The transverse-field Ising model on a 10-site fragment of the body-centred cubic lattice, at Γ = 4

With Pauli matrices on 10 sites, H = C − Γ Σ Xᵢ and C = Σ J ZᵢZⱼ over 16 bonds:
J = −1 on 1–2, 1–3, 2–4, 2–5, 2–6, 2–7, 3–5, 3–7, 4–8, 4–9, 5–9, 6–8, 6–9, 7–9, 8–10, 9–10
Bound the lowest energy E₀.

Bounds are rounded outwards (lower ones down, upper ones up), and the values g(b) are rounded down before they are summed. Errors come from the printed bounds.

C is least, −16, in 2 configurations, such as all up. So −16 − 10×4 = −56 ≤ E₀ ≤ −40, the energy with every X = 1. Give each site half of its bonds' energy, of size at most ½Σ|J|. Xᵢ anticommutes with that, so E₀ ≥ −2×√(4² + 1²) − 6×√(4² + 1.5²) − 2×√(4² + 2.5²) ≥ −43.313.

No off-diagonal element is positive, so E₀ ≥ min Hψ/ψ over configurations, for any ψ > 0 (Barta). Take ψ = r^(C/2) with r = 0.886. If flipping site i raises C by 2bᵢ, then Hψ/ψ = Σ g(bᵢ) with g(b) = −b/2 − 4×0.886ᵇ, which is at least −4.684 at b = 5, −4.283 at 3, −4.14 at 2, −4.044 at 1, −4 at 0, −4.015 at −1, −4.096 at −2, −4.252 at −3, −4.827 at −5. The worst configuration at each value of C:
C | configurations | down spins of the worst | Hψ/ψ
−16 | 2 | {} | 2g(5) + 6g(3) + 2g(2) ≥ −43.346
−12 | 4 | {1} | g(5) + 6g(3) + g(2) + g(1) + g(−2) ≥ −42.662
−10 | 16 | {3} | 2g(5) + 3g(3) + g(2) + 2g(1) + g(0) + g(−3) ≥ −42.697
−8 | 20 | {2…9} | 6g(3) + 2g(1) + 2g(−2) ≥ −41.978
−6 | 48 | {2} | g(5) + 2g(3) + g(2) + 4g(1) + g(0) + g(−5) ≥ −42.393
−4 | 108 | {3,8} | 2g(5) + 4g(1) + 2g(0) + 2g(−3) ≥ −42.048
−2 | 192 | {1,9} | 2g(3) + 5g(1) + g(0) + g(−2) + g(−5) ≥ −41.709
0 | 244 | {2,3} | g(5) + g(3) + g(2) + 2g(1) + 2g(−1) + g(−2) + g(−3) + g(−5) ≥ −42.4
2 | 192 | {4,5,6} | g(3) + 2g(2) + g(1) + 3g(−1) + 3g(−3) ≥ −41.408
4 | 108 | {2,9} | 2g(3) + 2g(0) + 4g(−1) + 2g(−5) ≥ −42.28
6 | 48 | {2,3,8} | g(5) + g(0) + 4g(−1) + g(−2) + 2g(−3) + g(−5) ≥ −42.171
8 | 20 | {4,5,6,7} | 2g(2) + 2g(−1) + 6g(−3) ≥ −41.822
10 | 16 | {2,3,9} | g(3) + g(0) + 2g(−1) + g(−2) + 3g(−3) + 2g(−5) ≥ −42.819
12 | 4 | {1,4,5,6,7} | g(2) + g(−1) + g(−2) + 6g(−3) + g(−5) ≥ −42.59
16 | 2 | {2,3,8,9} | 2g(−2) + 6g(−3) + 2g(−5) ≥ −43.358
So Barta's bound is E₀ ≥ −43.358.

The eigenvector certifies −41.09562 ≤ E₀ ≤ −41.09561. It has mean X ≈ 0.97, and weight ≈ 0.019 on the 2 minima of C. Optimized Barta and Rayleigh bounds, with sizes counted after symmetry, and errors from that upper end relative to the 1.09561 that it gains below −40:
  log ψ ∝ C (1 parameter): −43.344 (205%) and −41.067 (2.6%)
  a weight per bond (5 parameters): −43.254 (197%) and −41.067 (2.6%)
  + ZᵢZⱼ at distance 2 (12 parameters): −41.382 (26%) and −41.0945 (0.10%)
  + all ZᵢZⱼ (17 parameters): −41.204 (9.9%) and −41.09542 (0.017%)
  + any function of each bᵢ (22 parameters): −41.134 (3.5%) and −41.09557 (<0.01%)
Minimizing ⟨H⟩ subject only to ⟨O†O⟩ ≥ 0 needs no enumeration. It gives −41.129 (3.0%; 55 moments) with O spanned by 1 and single Paulis, −41.129 (3.0%; 106 moments) with bond ZZ too and −41.09628 (0.061%; 560 moments, 0.7 s) with all bond strings.

The two simple lower bounds at other fields, each retuned:
Γ | anticommutation ≥ | r | Barta ≥ | E₀ ≤
0.25 | −16.22 | 0.491 | −16.32 | −16.10
1 | −19.04 | 0.6901 | −19.24 | −17.70
3 | −34.26 | 0.8541 | −34.32 | −31.58
10 | −101.39 | 0.9515 | −101.40 | −100.40